Second-order perturbation theory made rigorous: a lower bound on the ⁴P° energy of S¹³⁺

In S¹³⁺, N = 3 electrons move around a fixed nucleus of charge Z = 16. In atomic units their nonrelativistic Hamiltonian is H = Σ h_i + Σ 1/r_ij, with h = −½∇² − Z/r and the second sum over the 3 pairs. We bound E, the lowest energy with total spin S = 3/2, orbital angular momentum L = 1 and odd parity, in the continuum and not just in a basis set. H conserves those and the z components of S and L, so we fix them all. States and levels of H always mean those of this sector. Working is shown rounded, but the final bounds have been verified in interval arithmetic from the exact integrals. Bounds on E are rounded outwards, and the windows between them come from the printed numbers. Some other working uses unrounded values, so its last digits may not match, and a number printed as zero may only be small.

Shells and pairs
The levels of h are −Z²/2n², which is −128 for the K shell (1s) and −32 for the L shell (2s and 2p). Call everything orthogonal to them external, or X. There h ≥ −Z²/18 = −14.22. All the spins are parallel, so the K shell holds at most one electron. The lowest occupation of the shells is KL², with a one-electron energy of −(3/4)Z² = −192. Its only ⁴P° term comes from the configuration 1s 2s 2p. Call it Φ. Here are the hydrogenic pair states ψ, with the mean number of pairs that Φ has in each. The last column is the squared norm of the part of ψ/r₁₂ in which both electrons are external.
pair | number | ⟨r₁₂⟩ | ⟨1/r₁₂⟩ | both external
1s2s ³S | 1 | 0.3913 | 3.007 | 0.253
1s2p ³P° | 1 | 0.3363 | 3.612 | 1.12
2s2p ³P° | 1 | 0.5566 | 2.125 | 0.408

The upper bound
Summed over the pairs, the repulsion is 3.007 + 3.612 + 2.125 = 8.74, so the hydrogenic state has the energy −183.26. With Z − q in place of Z in its orbitals, it has −(3/4)(Z² − q²) + 0.5465(Z − q). That is least at q = 0.364, and gives E ≤ −183.35. Hydrogenic orbitals with the separate charges 16 for 1s, 15.4 for 2s and 15 for 2p, made orthogonal in order of n, give E ≤ −183.46.

Floors under the other states
Bazley's inequality says that 1/r₁₂ ≥ Π(Π r₁₂ Π)⁻¹Π for any projector Π on pair states. For each pair we may choose Π according to where the other electrons are, since that commutes with everything that acts on the pair. Take Π to project on the KL or LL pair states, whichever makes the number of K electrons 1, and Π = 0 if neither does. The resulting Hamiltonian conserves the occupation of the shells. With one K electron, each pair within the K and L shells keeps a repulsion of 1/⟨r₁₂⟩. All other pairs keep nothing.

Each other occupation that occurs in the sector has a floor under its energy.
occupation | one-electron energy ≥ | lowest term | repulsion kept | floor
KLX | −174.22 | 1s 2s ³S | 2.56 | −171.67
KX² | −156.44 | – | 0 | −156.44
L²X | −78.22 | – | 0 | −78.22
LX² | −60.44 | – | 0 | −60.44
The only remaining occupation that symmetry doesn't rule out is X³, with a floor of −42.67.
Φ itself keeps a repulsion of 7.32, for an energy of −184.68. So far, then, E ≥ −184.68.

Treating Φ exactly
We needn't give up any repulsion in Φ. Let μ = ⟨Φ|H|Φ⟩ = −183.26, and let R = (H − μ)Φ be the residual. Divide the states orthogonal to Φ into parts, such that H is at least the operator that equals μ + g_c on part c, and let w_c be the squared norm of R in that part. For a state aΦ + Σ χ_c, completing the square in each χ_c gives
⟨H − μ + x⟩ ≥ x|a|² + Σ [2 Re(a⟨χ_c|R⟩) + (x + g_c)|χ_c|²] ≥ [x − Σ w_c/(x + g_c)]|a|².
So E ≥ μ − x whenever every x + g_c is positive and x ≥ Σ w_c/(x + g_c). This is the Feshbach–Schur, or Löwdin, bound. Each gap g_c is a floor less μ.

Since Φ is an eigenstate of Σ h_i, R is just the part of (Σ 1/r_ij)Φ that is orthogonal to Φ. Its weight in LX² is 0.253 + 1.12 = 1.37. Its weight in KLX can be estimated from the spherical mean Y(r) of the potential that an outer electron feels from the others. The external part of Y times its orbital has a squared norm of ⟨Y²⟩ less the part within K and L, which is 44.00 − 37.88 = 6.12 for 2s and 47.12 − 41.97 = 5.15 for 2p. That adds up to 11.3 over the outer electrons, and with exchange and the other moves it is 6.82. Its whole squared norm is the variance σ² = 8.94, and the lowest gap is g = 11.59. Temple's inequality would give x = σ²/g = 0.771. Our inequality with a single part needs x(x + 11.59) = 8.94, or x = 0.726. But not all of R lies at the lowest floor. With one part for each occupation, x = 0.59:
part | weight w | gap g | w/(x + g)
KLX | 6.82 | 11.59 | 0.56
KX² | 0.408 | 26.81 | 0.01
L²X | 0.337 | 105.0 | 0.00
LX² | 1.37 | 122.8 | 0.01

Step 1
We can divide a part further by the hydrogenic shell n of its external electrons, counting the continuum as n = ∞. Beyond shell n, each has h ≥ −Z²/2(n + 1)². At each step we try separating the next shell wherever we can, as far as n = 4 for one external electron and n = 3 for two.

Fixing the angular momentum l of a lone external electron fixes the parity of the others and limits their L, which can rule out their lowest term. In each part of KLX that isn't yet divided by l, we try separating the l with the most weight among those that would raise the floor.

The Hamiltonian H′ behind the floors discards D = H − H′ ≥ 0, whose mean in Φ is Δ = 8.74 − 7.32 = 1.42. With P = |Φ⟩⟨Φ|, our bound amounts to dropping (1 − P)D(1 − P). If we drop (1 − τP)D(1 − τP) instead, R is multiplied by τ, and Φ loses (1 − τ)²Δ. Writing s = Σ w_c/(x + g_c), the condition becomes x ≥ (1 − τ)²Δ + τ²s, which at the best τ is x ≥ sΔ/(s + Δ).

Of the five divisions that we try, we list the best two.
try | x falls by
separate n = 3 in KLX | 0.13
separate l = 0 in KLX | 0.01
use the discarded repulsion | 0.17
So we use the discarded repulsion. Then x = 0.42, with s = 0.60.

Step 2
try | x falls by
separate n = 3 in KLX | 0.07
separate l = 0 in KLX | 0.00
separate n = 3 in KX² | 0.00
separate n = 3 in L²X | 0.00
separate n = 3 in LX² | 0.00
So we separate n = 3 in KLX. Then x = 0.35, with:
part | weight w | gap g | w/(x + g)
KLX with n = 3 for X | 2.18 | 11.59 | 0.18
KLX with n ≥ 4 for X | 4.64 | 17.81 | 0.26

Step 3
The floors don't need any repulsion in Φ. So where Π would put a pair's electron back in the L shell to make KL², we can instead project on pairs with that electron in shell n = 3. The largest eigenvalue of r₁₂ is under 13.62/Z with a K partner and 16.81/Z with an L partner, so that shell's floor in KLX rises by 16(1/13.62 + 1/16.81) = 2.13. But Φ then keeps no repulsion, so Δ grows to 8.74.

Of the six divisions that we try, we list the best three.
try | x falls by
separate l = 0 in KLX with n = 3 for X | 0.00
separate n = 4 in KLX | 0.02
separate n = 3 in KX² | 0.00
let the n = 3 electron of KLX feel the repulsion | −0.07
We keep a try only if it lowers x by at least 0.02, before rounding. Here none does, so we stop.

The proof
Take x = 0.36. The lowest gap of any state is 11.59, so every x + g_c is positive, and Σ w_c/(x + g_c) = 2.1808/11.950 + 4.6350/18.172 + 0.40764/27.172 + 0.33697/105.39 + 1.3748/123.17 = 0.467. With Δ = 1.419, that makes sΔ/(s + Δ) = 0.351 ≤ x. So E ≥ μ − 0.36, with μ ≥ −183.26.

Result
−183.62 ≤ E ≤ −183.46. The window of 0.16 is 1.8% of the hydrogenic state's repulsion, where Bazley's inequality alone left 1.22.